A one-dimensional cluster A₂BC with contact forces

The real line holds two bosons A of mass 3, one particle B of mass 2 and one particle C of mass 2. H = Σpᵢ²/2mᵢ + Σgᵢⱼδ(xᵢ − xⱼ) over six pairs (ħ = 1), where g(AA) = −2, g(AB) = −4, g(AC) = −1 and g(BC) = 1. Is A₂BC stable, and where is the bottom E of its spectrum?

Decimal bounds, including those on the margin of stability, are rounded outwards (lower ones down, upper ones up). Percentages come from the printed bounds.

A pair of reduced mass μ has the cusp exp(−κ|x|), with κ = −μg: κ(AA) = 2 × 3/2 = 3, κ(AB) = 4 × 6/5 = 24/5, κ(AC) = 1 × 6/5 = 6/5 and κ(BC) = −1 × 1 = −1. So A₂ is bound at −½ × 3 × 2 = −3, AB is bound at −½ × 24/5 × 4 = −48/5 and AC is bound at −½ × 6/5 × 1 = −3/5.

Hall–Post: the internal kinetic energy is the sum of the pairs' relative ones with weights (mᵢ + mⱼ)/10, and each weight divides that pair's energy. Dropping the BC repulsion leaves E ≥ −3/(3/5) − 2 × (48/5)/(1/2) − 2 × (3/5)/(1/2) = −229/5 = −45.8000.

Barta: E is at least the least Hψ/ψ of any positive ψ. The product ψ of the six cusps cancels every δ, and decays in each gap at the rate a = Σκ of the pairs spanning it. With vᵢ = −∂ᵢ ln ψ/mᵢ, the six orderings up to reflection have
ordering | a | v | Hψ/ψ = −Σ½mv² | probability
AABC | 9, 12, 7/5 | −3, −1, 53/10, 7/10 | −27/2 − 3/2 − 2809/100 − 49/100 = −2179/50 | 0.2123
AACB | 9, 12, 43/5 | −3, −1, 17/10, 43/10 | −27/2 − 3/2 − 289/100 − 1849/100 = −1819/50 | 0.0346
ABAC | 9, 8, 7/5 | −3, 1/2, 11/5, 7/10 | −27/2 − 1/4 − 363/50 − 49/100 = −43/2 | 0.3185
ABCA | 9, 8, 9 | −3, 1/2, −1/2, 3 | −27/2 − 1/4 − 1/4 − 27/2 = −55/2 | 0.0495
ACAB | 9, 8, 43/5 | −3, 1/2, −1/5, 43/10 | −27/2 − 1/4 − 3/50 − 1849/100 = −323/10 | 0.0518
BAAC | 43/5, 8, 7/5 | −43/10, 1/5, 11/5, 7/10 | −1849/100 − 3/50 − 363/50 − 49/100 = −263/10 | 0.3333
The least value, in AABC, proves E ≥ −2179/50 = −43.5800. The probabilities go as 1/Πa, and averaging with their unrounded values gives E ≤ −12655/434 ≤ −29.1589.

The v need not be a gradient. Squaring ∂ᵢ + mᵢvᵢ proves E ≥ −max Σ½mv² whenever the separation speeds of two neighbours, before and after their exchange, add up to at least −2g: 4 for AA, 8 for AB, 2 for AC and −2 for BC. The optimum rounds to this, with v reversed and negated in mirror images.
ordering | v | Σ½mv²
AABC | −2.63, −0.63, 4.32, 0.56 | 29.9467
AACB | −2.84, −0.84, 1.89, 3.65 | 30.0514
ABAC | −3.37, −0.24, 2.81, 1.06 | 30.0607
ABCA | −3.09, 0.43, −0.57, 3.18 | 30.00055
ACAB | −2.83, 0.45, −0.28, 4.2 | 29.97345
BAAC | −4.64, 0.23, 2.23, 0.95 | 29.9708
In BAAC, for instance, BA has 4.87 + 3.13 = 8 with ABAC, AA has 2 × 2 = 4 and AC has −1.28 + 3.28 = 2 with BACA. Hence E ≥ −30.0607.

For an upper bound, let the rate in a gap depend freely on the two groups that it separates: a = 9 for A–ABC, 9 for B–A₂C, 1.7 for C–A₂B, 10.8 for A₂–BC and 8.9 for AB–AC.
ordering | probability | v | Σ½mv² | contacts Σga
AABC | 0.2454 | −3, −0.6, 4.55, 0.85 | 35.47 | −18 − 43.2 + 1.7 = −59.5
AACB | 0.0464 | −3, −0.6, 0.9, 4.5 | 35.10 | −18 − 10.8 + 9 = −19.8
ABAC | 0.2978 | −3, 0.05, 2.4, 0.85 | 22.87 | −36 − 35.6 − 1.7 = −73.3
ABCA | 0.0563 | −3, 0.05, −0.05, 3 | 27.01 | −36 + 8.9 − 9 = −36.1
ACAB | 0.0563 | −3, 0.05, −1/30, 4.5 | 33.75 | −9 − 8.9 − 36 = −53.9
BAAC | 0.2978 | −4.5, 1/30, 2.4, 0.85 | 29.61 | −36 − 17.8 − 1.7 = −55.5
The unrounded entries give E ≤ −29.5662, and sums of 3, 8 and 24 such functions, with identical particles told apart and then symmetrized, give −29.6292, −29.7037 and −29.7213 (1.4 s).

Against E ≤ −29.7213, relative gaps are 54% for Hall–Post, 47% for Barta and 0.91% for the unrounded v, whose bound is −29.9931 (20 ms). Dropping the BC repulsion lowers that to −31.554. Uncertified, the optimum's multipliers (and the trial state) give probability 0.263 (0.291) to ABAC, 0.286 (0.289) to BAAC and 0.284 (0.260) to AABC, the trial state's three likeliest orderings, while ⟨δ⟩ is 5.07 (5.22) for AA, 5.97 (5.90) for AB, 1.59 (1.53) for AC and 1.13 (1.24) for BC.

The same bound on the fragments gives thresholds of at least −29.0182 for C + A₂B, −51/5 for AB + AC, at least −9.6572 for A + ABC, at least −5.1436 for B + A₂C and −3 for A₂ + BC. So A₂BC is stable, by at least 0.7031, or about 2.4% of |E|.